A lower bound from overlapping impurity models for a C₁₂H₁₀ non-Kekulé diradical with one square and one pentagon in the Hubbard model

The molecule is C₁₂H₁₀, with the SMILES [CH2]C=C1C=C2C(C([CH2])=C)=CC=C12. Its 12 carbons, numbered in that order, have one π orbital each, and the 13 bonds are 1–2–…–8, 10–11–12, 3–12, 5–12, 6–10 and 7–9. The Hamiltonian is H = −t Σ hᵢⱼ + U Σ nᵢ↑nᵢ↓, where hᵢⱼ = Σσ (c†ᵢσ cⱼσ + h.c.) hops along a bond. Here t = 1 and U = 1.5, so energies are in units of t.

We bound E₀, the lowest energy of this finite lattice model with 12 π electrons, by writing H as small impurity models plus free electrons.

Bounds are rounded outwards (lower ones down, upper ones up). Gaps and their percentages come from the printed numbers.

The Hückel levels are −2.514, −1.848, −1.339, −1, −0.623, 0 (twice), 0.408, 1.198, 1.322, 2 and 2.395, so 12 free electrons leave an open shell, with two in the two orbitals at 0. The best determinant found, which breaks spin symmetry with |n↑ − n↓| up to 0.64, gives −10.470 and a Lanczos vector of spin 0 over 853,776 determinants gives E₀ ≤ −10.886. The difference, 0.416, serves as the correlation energy.

Let P be the spin-summed density matrix of free electrons at a temperature τ. For τ = 0.3, the best of seven tried for single atoms, the chemical potential is −0.03 and the occupations, each rounded from its full value, are over 1.99 (×2), 1.98, 1.92, 1.76, 0.95 (×2), 0.38, 0.03, 0.02 and under 0.01 (×2). In P, atom i is tied to just one other orbital, its bath fᵢ ∝ Σ Pᵢⱼcⱼ over j ≠ i. Since 1.5n↑n↓ = 0.75(n − 1)² + 0.75(n − 1), we take from H, for each atom, the two-orbital piece 0.75(nᵢ − 1)² − vΣσ(c†ᵢσfᵢσ + h.c.) + a(nᵢ − 1) + b(Σσ f†ᵢσfᵢσ − 1), with fᵢ normalized. What remains has no interaction, and the lowest energies of all the parts add up to a lower bound, although the fᵢ overlap. A piece's lowest energy is taken over all electron numbers. Below, fᵢ is row i of 100P, rounded and without its smallest entries, for the first of the equivalent atoms; v, a and b are tuned; and the slack is the piece's mean in the symmetry-averaged trial state less its bound.

atoms | fᵢ ∝ | v | a | b | energy ≥ | slack
1 | 77c₂ − 15c₄ − 10c₁₂ + 8c₆ + 4c₁₀ − 3c₈ − 3c₉ − 3c₁₁ | 0.25 | 0.02 | −0.05 | −0.2510 | 0.065
2 | 77c₁ + 52c₃ − 17c₅ − 6c₁₁ + 5c₁₀ + 3c₇ | 0.68 | 0.05 | 0.01 | −1.0361 | 0.029
3 | 52c₂ + 51c₄ + 39c₁₂ − 17c₆ − 8c₁₀ + 6c₁₁ + 5c₈ + 5c₉ | 0.3 | 0.03 | −0.04 | −0.3337 | 0.105
4 | 51c₃ + 51c₅ − 23c₁₁ − 15c₁ − 10c₁₀ + 8c₆ − 5c₇ + 4c₁₂ − 3c₈ − 3c₉ | 0.29 | −0.07 | −0.23 | −0.3213 | 0.084
5 | 53c₆ + 51c₄ + 39c₁₂ − 17c₂ − 13c₁₁ − 11c₈ − 11c₉ − 8c₁₀ | 0.37 | 0.01 | 0.07 | −0.4555 | 0.107
6 | 56c₁₀ + 53c₅ + 40c₇ − 17c₃ − 14c₁₂ + 8c₁ + 8c₄ − 6c₁₁ | 0.41 | −0.08 | −0.04 | −0.5271 | 0.055
7 | 63c₈ + 63c₉ + 40c₆ − 7c₁₁ − 5c₄ − 4c₁₂ + 3c₂ | 0.85 | −0.06 | −0.05 | −1.3659 | 0.041
8, 9 | 63c₇ − 12c₁₀ − 11c₅ + 5c₃ + 5c₁₂ − 3c₁ − 3c₄ | 0.17 | 0.02 | 0.02 | −0.1312 | 0.089
10 | 62c₁₁ + 56c₆ − 12c₈ − 12c₉ − 10c₄ − 8c₃ − 8c₅ − 6c₁₂ + 5c₂ + 4c₁ | 0.39 | −0.02 | 0.05 | −0.4916 | 0.098
11 | 62c₁₀ + 61c₁₂ − 23c₄ − 13c₅ − 7c₇ − 6c₂ + 6c₃ − 6c₆ − 3c₁ | 0.45 | −0.02 | 0.03 | −0.6006 | 0.039
12 | 61c₁₁ + 39c₃ + 39c₅ − 14c₆ − 10c₁ − 6c₁₀ + 5c₈ + 5c₉ + 4c₄ − 4c₇ | 0.33 | 0.04 | 0.13 | −0.3860 | 0.102

The 12 pieces add up to at least −6.0312. H's one-body matrix less theirs has eigenvalues e = −1.6676, −0.7396, −0.3365, −0.1027, −0.0243, −0.0227, −0.0200, −0.0199, 0.1990, 0.3388, 0.9726 and 1.5630, and the remainder is Σ e(n − 1) over those orbitals. With 12 electrons Σ e(n − 1) is at least −5.927, so E₀ ≥ −5.927 − 6.0312 = −11.9582. The 12 pieces' slacks add up to 0.903, which is 84% of the 1.0722 between this and the upper bound.

With P unrounded, τ sets how far the baths reach. A piece can also be a bond with its baths (orthogonalized to it and each other), any one-body terms and tuned shares of U. Each bound is found and verified in about 0.2 s for atoms and 1.9 s for bonds, and gaps are shares of the correlation energy.

τ | neighbours' share of Σ Pᵢⱼ², i ≠ j | E₀ ≥ from 12 atoms | gap | E₀ ≥ from 13 bonds | gap
0.1 | 88% | −12.009 | 270% | −11.355 | 113%
0.2 | 90% | −11.946 | 255% | −11.329 | 106%
0.3 | 93% | −11.929 | 251% | −11.321 | 105%
0.5 | 96% | −12.039 | 277% | −11.335 | 108%
0.7 | 98% | −12.134 | 300% | −11.353 | 112%
1 | 99% | −12.251 | 328% | −11.384 | 120%
2 | 99.9% | −12.407 | 366% | −11.436 | 132%

Without baths, the bounds and gaps are −14.599 (893%) for atoms, −13.526 (635%) for bonds, −12.437 (373%) for triples and −11.765 (211%) for connected sets of four. At best, −11.321 ≤ E₀ ≤ −10.886. At other U, the best of those temperatures give:

U | best determinant | E₀ ≤ | τ | E₀ ≥ from atoms | gap | τ | E₀ ≥ from bonds | gap
0.5 | −13.2317 | −13.2811 | 0.1 | −13.6491 | 745% | 0.1 | −13.3806 | 201%
1 | −11.835 | −12.027 | 0.2 | −12.729 | 366% | 0.2 | −12.286 | 135%
2 | −9.165 | −9.855 | 0.3 | −11.218 | 198% | 0.7 | −10.430 | 83%
4 | −5.540 | −6.777 | 0.7 | −8.863 | 169% | 1 | −7.586 | 65%
8 | −2.934 | −3.912 | 2 | −5.813 | 194% | 2 | −4.574 | 68%